Weighted clusters for the spin-1/2 ring-exchange model on the pendant-spin NiAs net, J = (0.8, 1, 1), K = 0.05

Spins 1/2 sit on the infinite NiAs net with one extra site hanging from every site. Its 3D cell has eight sites (A1, A2, B1, B2, C1, C2, D1, D2), and B1(−1,0,0) is B1 shifted by (−1,0,0) cells. Each cell's 16 bonds form three symmetry classes:
class 1, J₁ = 0.8: A1–B1, A1–B1(−1,0,0), A1–B1(0,1,0), A1–B2, A1–B2(1,0,0), A1–B2(0,−1,0), A2–B1, A2–B1(−1,0,0), A2–B1(0,1,0), A2–B2(0,0,1), A2–B2(1,0,1), A2–B2(0,−1,1) (making a connected net)
class 2, J₂ = 1: A1–C2, A2–C1 (to the pendant sites, making dimers)
class 3, J₃ = 1: B1–D2, B2–D1 (to the pendant sites, making dimers)
H = Σ J Sᵢ·Sⱼ + K Σ R counts each bond once, with K = 0.05 and ħ = 1. Each cell has a term R on the rings A1–B1(−1,0,0)–A2–B1, A1–B1(−1,0,0)–A2–B1(0,1,0), A1–B1–A2–B1(0,1,0), A1–B2(0,−1,0)–A2(0,0,−1)–B2, A1–B2(0,−1,0)–A2(0,0,−1)–B2(1,0,0) and A1–B2–A2(0,0,−1)–B2(1,0,0). It is the cyclic permutation of the four spins plus its inverse. Bound the ground-state energy per site, e.

Bounds are rounded outwards (lower ones down, upper ones up). Gaps and percentages come from the printed numbers.

Let c₁, c₂, c₃ be the means of ⟨S·S⟩ over each class and r that of ⟨R⟩ over the rings. Then e = 1.2 c₁ + 0.25 c₂ + 0.25 c₃ + 0.0375 r. One bond has S·S = −3/4, 1/4 at total spin 0, 1, with levels −0.6, 0.2 in class 1; −0.75, 0.25 in classes 2 and 3. R lies between −2 and 2. Term by term, e ≥ −(3/2) × 0.6 − (1/2) × 0.75 − (3/4) × 0.1 = −1.3500.

Any state bounds e from above. These repeat a unit along the given cell vectors, perhaps with commuting or disjoint gates on top, so that interval arithmetic can evaluate them on the infinite lattice.
optimized unit | repeated by | e ≤
eight unentangled spins | (1,0,0) (0,1,0) (0,0,1) | −0.425 + 10⁻⁶
one 16-site cluster | (1,2,0) (1,0,0) (0,0,1) | −0.4963
one 16-site cluster joined by two 4-site gates | (1,2,0) (1,1,−1) (1,0,0) | −0.5089

For Anderson's cluster bound, spread one cell's total couplings, 9.6 for c₁, 2 for c₂, 2 for c₃ and 0.3 for r, over the matching terms in a cluster, to make an operator W. Averaged over its symmetry copies, ⟨W⟩ = 8e in the ground state, so e ≥ λ/8 for its lowest eigenvalue λ. The weights can be tuned, and other terms added with weights that cancel over equivalent places, since neither changes that average. These are five of 27 clusters tried with tuned weights, each the best trade-off of bound and simplicity in its size range, except IV, picked as a weaker contrast:
I, a class-1 bond with seven of its twelve neighbours: A1, B1, A2, C2, D2, B1(−1,0,0), B1(0,1,0), B2(1,0,0), B2(0,−1,0)
II, a class-1 bond with nine of its twelve neighbours: A1, B1, A2, C2, D2, B1(−1,0,0), B1(0,1,0), B2(1,0,0), B2(0,−1,0), A1(1,0,0), A1(0,−1,0)
III, a class-1 bond with eleven of its twelve neighbours: A1, B1, A2, C2, D2, B1(−1,0,0), B1(0,1,0), B2(1,0,0), B2(0,−1,0), A1(1,0,0), A1(0,−1,0), A2(1,0,0), A2(0,−1,0)
IV, a class-1 square with nine of its 19 neighbours: A1, B1, A2, B1(−1,0,0), B1(0,1,0), C1, C2, D2, D2(−1,0,0), A1(0,−1,0), A2(0,−1,0), A1(−1,−1,0), A2(−1,−1,0)
V, A1 with its seven neighbours and eight further sites: A1, C2, B1, B2, B1(−1,0,0), B1(0,1,0), B2(1,0,0), B2(0,−1,0), A2, A2(0,0,−1), D1, D2, D1(1,0,0), D1(0,−1,0), D2(−1,0,0), D2(0,1,0)

The table has certified lower bounds on e, with the number of free weights in brackets. The gap is from a row's best bound to the best trial state's energy, relative to 0.5183, that state's depth below the infinite-temperature energy 0.009375.
cluster | sites | bonds by class | equal weights | tuned weights | added pair terms | added four-site terms | gap | seconds
I | 9 | 8+1+1 | −0.6538 | −0.6077 (5) | −0.5948 (11) | −0.5934 (70) | 16% | 1
II | 11 | 12+1+1 | −0.6920 | −0.5919 (7) | −0.5867 (16) | −0.5853 (120) | 15% | 23
III | 13 | 14+1+1 | −0.6663 | −0.5778 (8) | −0.5692 (26) | not run | 12% | 2
IV | 13 | 10+2+2 | −0.6130 | −0.5927 (3) | −0.5824 (10) | not run | 14% | 0.8
V | 16 | 12+1+6 | −0.6193 | −0.5664 (1) | −0.5652 (2) | not run | 11% | 21
On V, tuned weights close 48% of the gap from −0.6193 and added pair terms 1.1%.

Number the sites of V from 1 to 16. Each row's terms share its weight evenly.
for | terms | equal weight | mean in a ground state of that W | tuned weight
c₁ | 1–3, 1–4, 1–5, 1–6, 1–7, 1–8 | 4.8 | −0.201 | 8.7
c₁ | 3–9, 4–10, 5–9, 6–9, 7–10, 8–10 | 4.8 | −0.390 | 0.9
c₂ | 1–2 | 2 | −0.587 | 2
c₃ | 3–12, 4–11, 5–15, 6–16, 7–13, 8–14 | 2 | −0.474 | 2
r | 1–3–9–6, 1–4–10–7, 1–5–9–3, 1–5–9–6, 1–8–10–4, 1–8–10–7 | 0.3 | −0.002 | 0.3
Equal weights let c₁ be −0.390 on 3–9 but −0.201 on the equivalent 1–3. Tuning gives these two terms the weights 0.15 and 1.5, and both means become −0.284 in a mixture of the tuned W's lowest states. For total Sᶻ = 0, 1, 2, 3, 4, W's lowest levels are −4.5307, −4.5307, −4.3791, −4.1652, −3.8997, and no other sector goes below the least of them. With these rounded weights, interval Cholesky factorization proves W ≥ −4.5307, so e ≥ −0.5664.

That optimum still tells apart operators that the lattice makes equivalent. Added terms equalize the set below.
added terms | mean beforehand | weight
S·S on 1–11, 1–12, 1–13, 1–14, 1–15, 1–16 | 0.215 | −0.85
S·S on 9–12, 9–15, 9–16, 10–11, 10–13, 10–14 | 0.230 | 0.85
The five earlier weights are now 8.32, 1.28, 2, 2, 0.3. With this rounding, W ≥ −4.5211, so e ≥ −0.5652, a gain of 0.0012.

So −0.5652 ≤ e ≤ −0.5089, which is 0.0839 to 0.1402 below the unentangled state's −0.425.
uncertified mean | optimum of cluster V | best trial state | difference × coefficient in e
c₁ | −0.2828 | −0.2401 | 0.0512
c₂ | −0.4062 | −0.4416 | −0.0089
c₃ | −0.4981 | −0.4412 | 0.0142
r | 0.0077 | −0.0031 | −0.0004
The last column adds up to 0.0561, which differs from cluster V's gap of 0.0563 owing to rounding.

Retuning cluster III, without added terms, at other values of K gives these bounds, beside its uncertified means:
K | e ≥ | c₁ | c₂ | c₃ | r
−0.55 | −0.8461 | −0.17 | −0.34 | −0.45 | 1.07
−0.35 | −0.6985 | −0.22 | −0.38 | −0.45 | 0.87
−0.15 | −0.6006 | −0.28 | −0.46 | −0.44 | 0.40
0.25 | −0.6408 | −0.22 | −0.45 | −0.49 | −0.73
0.45 | −0.7872 | −0.18 | −0.30 | −0.44 | −1.14
0.85 | −1.1544 | −0.17 | −0.20 | −0.38 | −1.26
Used as a trial state at another K, the original ground state has energy e + (0.75 r)(K − 0.05), which can't be below that row's bound. Since e ≤ −0.5089, K = 0.25 gives r ≥ (−0.6408 + 0.5089)/0.15 ≥ −0.880 and K = −0.15 gives r ≤ (−0.6006 + 0.5089)/(−0.15) ≤ 0.612.